Inner projections for two particles in a one-dimensional trap, with softened dipolar repulsion

Two particles in ℝ have H = ½(p₁² + p₂² + r₁² + r₂²) + V in oscillator units, with V = 10/(8 + r³) at distance r. E is the second level with even relative parity (as for bosons) and an unexcited centre of mass.

Bounds are rounded outwards (lower ones down, upper ones up). Gaps come from the printed numbers.

Write the state as f(r) times the free exp(−r²/4). On f, H = 1 + K + V, and means ⟨…⟩ have the weight exp(−r²/2). Here Krᵏ = k rᵏ − k(k − 1) rᵏ⁻², so Kr² = −2 + 2r² and Kr³ = −6r + 3r³. Its levels are 0, 2, 4, 6, … ⟨Krᵏ⟩ = 0 and ⟨r⟩ = μ = √(2/π) ≈ 0.7978846 give ⟨r²⟩ = 1, ⟨r³⟩ = 2μ, ⟨r⁴⟩ = 3, ⟨r⁵⟩ = 8μ, ⟨r⁶⟩ = 15, ⟨r⁷⟩ = 48μ, ⟨r⁸⟩ = 105 and ⟨r⁹⟩ = 384μ.

Schwarz's inequality gives V ≥ |g⟩⟨g|/⟨g²/V⟩ for any g. Choosing g = (K − ε)f makes this weaker repulsion solvable: it lifts as many of K's levels above ε as the quadratic form G = ⟨fg⟩ + ⟨g²/V⟩ has negative directions. Try f = 1 − r², with Kf = 2 − 2r² and 1/V = (8 + r³)/10:
⟨f²⟩ = ⟨1 − 2r² + r⁴⟩ = 1 − 2 + 3 = 2
⟨(8 + r³)f²⟩ = ⟨8 − 16r² + r³ + 8r⁴ − 2r⁵ + r⁷⟩ = 16 + 34μ.
So G ≈ 4.3128(ε − 2)² − 2.0000(ε − 2), negative from 2.000 to 2.464. Hence E − 1 ≥ 2.463.

At ε = 2.617, one of two levels must be lifted:
f = 1 − 0.52r² − 0.19r³
g = −1.577 + 1.14r + 0.32084r² − 0.07277r³
⟨fg⟩ ≈ ⟨−1.577 + 1.14r + 1.1409r² − 0.36594r³ − 0.38344r⁴ − 0.023119r⁵ + 0.013826r⁶⟩ ≈ −1.2010
⟨g²/V⟩ ≈ ⟨1.9895 − 2.8764r + 0.23014r² + 1.0175r³ − 0.40994r⁴ − 0.008589r⁵ + 0.10034r⁶ − 0.0062977r⁷ − 0.0046695r⁸ + 0.00052955r⁹⟩ ≈ 1.1995.
G ≈ −0.0015 < 0, so E − 1 ≥ 2.617. Bazley's projection on 2, 3, 4, 8 and 16 of K's eigenfunctions gives 2.512, 2.614, 2.6269, 2.62815 and 2.6282839.

Building f from the first n of 1, r², r³, …, with Rayleigh–Ritz in the same, encloses E − 1. Gaps are relative to V's shift of this level, about 0.628.
n | lower | upper | gap | time
3 | 2.617 | 2.630 | 2.1% | 10 ms
4 | 2.6231 | 2.6287 | 0.89% | 20 ms
6 | 2.62817 | 2.62829 | 0.019% | 20 ms
8 | 2.628270 | 2.628286 | 0.0025% | 30 ms
12 | 2.62828542 | 2.62828553 | 1.8×10⁻⁵% | 80 ms
16 | 2.6282855218 | 2.6282855234 | 2.5×10⁻⁷% | 0.13 s
So 3.6282855218 ≤ E ≤ 3.6282855234.